Three lower bounds compared for a quadratic-plus-sextic potential on the half-line

(a) A particle on the half-line x > 0, with ψ(0) = 0, has H = −d²/dx² + V with V = x⁶/2 + 4x² (ħ²/2m = 1). E₀ is its lowest energy. Bound E₀ by a solvable potential, by a factorization and by Temple's inequality.
(b) As in (a), with V = x⁶ + 4x².

Bounds are rounded outwards (lower ones down, upper ones up), and energy variances are rounded up. Gaps, percentages and ratios of misses come from the rounded numbers as printed.

(a) Writing ψ = xf(x) makes f a radial function in 3 dimensions, with ∇²f = f″ + 2f′/x and weight x².

The harmonic potential V₀ = 81x²/16 has levels eₙ = (9/4)(4n + 3). Since
  V − V₀ + 5/8 = x⁶/2 − 17x²/16 + 5/8 = (1/2)x²(x² − 1)² + (x² − 25/32)² + 15/1024 ≥ 0
min–max gives E₀ ≥ 27/4 − 5/8 = 49/8.

For real W(x), integrating ‖f′ + Wf‖² by parts gives H = A†A + U, with A = d/dx + W and U = V + div W − W², where div W = W′ + 2W/x (it is enough to treat f that vanish near x = 0). As A†A ≥ 0, E₀ ≥ inf U, and a number lies under U if the difference can be written with no negative term. With W = bx³ + ax, U = (1/2 − b²)x⁶ − 2abx⁴ + (−a² + 5b + 4)x² + 3a, and inf U is largest near a = 2.15 and b = 0.221. For W = x³/5 + 43x/20,
  div W = x² + 129/20 and W² = x⁶/25 + 43x⁴/50 + 1849x²/400
  U = 23x⁶/50 − 43x⁴/50 + 151x²/400 + 129/20
  U − 321/50 = 23x⁶/50 − 43x⁴/50 + 151x²/400 + 3/100 = (x² − 1)²(23x²/50 + 21/1600) + (3/64)(x² − 3/5)² ≥ 0
so E₀ ≥ 321/50 = 6.42.

Let E₁ be the next level. The harmonic potential V₀ = 25x²/4 has levels eₙ = (5/2)(4n + 3). Since
  V − V₀ + 2 = x⁶/2 − 9x²/4 + 2 = (1/2)x²(x² − 1)² + (x² − 11/8)² + 7/64 ≥ 0
min–max gives E₁ ≥ 35/2 − 2 = 31/2. If E₁ ≥ ρ, then (H − E₀)(H − ρ) ≥ 0, so a state of mean energy η < ρ and variance σ² gives Temple's bounds η − σ²/(ρ − η) ≤ E₀ ≤ η.

For f = φ = e^(−5x²/4), (H − 15/2)f = (x⁶/2 − 9x²/4)φ. Averaging over the normalized φ², ⟨xⁿ⁺²⟩/⟨xⁿ⟩ = (n + 3)/5, so ⟨x²⟩ = 3/5, ⟨x⁴⟩ = 3/5, ⟨x⁶⟩ = 21/25, ⟨x⁸⟩ = 189/125 and ⟨x¹²⟩ = 27027/3125. Then
  (f, (H − 15/2)f) = ⟨x⁶/2 − 9x²/4⟩ = 21/50 − 27/20 = −93/100
  ‖(H − 15/2)f‖² = ⟨x¹²/4 − 9x⁸/4 + 81x⁴/16⟩ = 27027/12500 − 1701/500 + 243/80 = 89883/50000
so η = 15/2 − 93/100 = 657/100 and σ² = 89883/50000 − (93/100)² < 0.933. Thus E₀ ≥ 657/100 − 0.933/(31/2 − 657/100) > 6.465.

So 6.465 ≤ E₀ ≤ 6.570, a gap of 1.6% of the zero-point energy. Numerically (uncertified) E₀ ≈ 6.5375. On the same scale the lower bounds 6.125, 6.420 and 6.465 miss it by 6.3%, 1.8% and 1.1%, and the upper by 0.50%. Here Temple's inequality comes 0.1175/0.0725 ≈ 1.6 times closer than the factorization.

(b) The harmonic potential V₀ = 49x²/9 has levels eₙ = (7/3)(4n + 3). Since
  V − V₀ + 11/16 = x⁶ − 13x²/9 + 11/16 = x²(x² − 2/3)² + (4/3)(x² − 17/24)² + 1/54 ≥ 0
min–max gives E₀ ≥ 7 − 11/16 = 101/16.

With W = bx³ + ax, U = (1 − b²)x⁶ − 2abx⁴ + (−a² + 5b + 4)x² + 3a, and inf U is largest near a = 2.25 and b = 0.369. For W = 3x³/8 + 9x/4,
  div W = 15x²/8 + 27/4 and W² = 9x⁶/64 + 27x⁴/16 + 81x²/16
  U = 55x⁶/64 − 27x⁴/16 + 13x²/16 + 27/4
  U − 215/32 = 55x⁶/64 − 27x⁴/16 + 13x²/16 + 1/32 = (x² − 1)²(55x²/64 + 1/32) + x²/64 ≥ 0
so E₀ ≥ 215/32 > 6.718.

The harmonic potential V₀ = 9x² has levels eₙ = 3(4n + 3). Since
  V − V₀ + 22/5 = x⁶ − 5x² + 22/5 = x²(x² − 3/2)² + 3(x² − 29/24)² + 19/960 ≥ 0
min–max gives E₁ ≥ 21 − 22/5 = 83/5.

For f = φ = e^(−3x²/2), (H − 9)f = (x⁶ − 5x²)φ. Averaging over the normalized φ², ⟨xⁿ⁺²⟩/⟨xⁿ⟩ = (n + 3)/6, so ⟨x²⟩ = 1/2, ⟨x⁴⟩ = 5/12, ⟨x⁶⟩ = 35/72, ⟨x⁸⟩ = 35/48 and ⟨x¹²⟩ = 5005/1728. Then
  (f, (H − 9)f) = ⟨x⁶ − 5x²⟩ = 35/72 − 5/2 = −145/72
  ‖(H − 9)f‖² = ⟨x¹² − 10x⁸ + 25x⁴⟩ = 5005/1728 − 175/24 + 125/12 = 10405/1728
so η = 9 − 145/72 = 503/72 and σ² = 10405/1728 − (145/72)² = 5095/2592. Thus E₀ ≥ 503/72 − (5095/2592)/(83/5 − 503/72) > 6.781.

So 6.781 ≤ E₀ ≤ 6.987, a gap of 3.0% of the zero-point energy. Numerically (uncertified) E₀ ≈ 6.8782. On the same scale the lower bounds 6.312, 6.718 and 6.781 miss it by 8.2%, 2.3% and 1.4%, and the upper by 1.6%. Here Temple's inequality comes 0.1602/0.0972 ≈ 1.6 times closer than the factorization.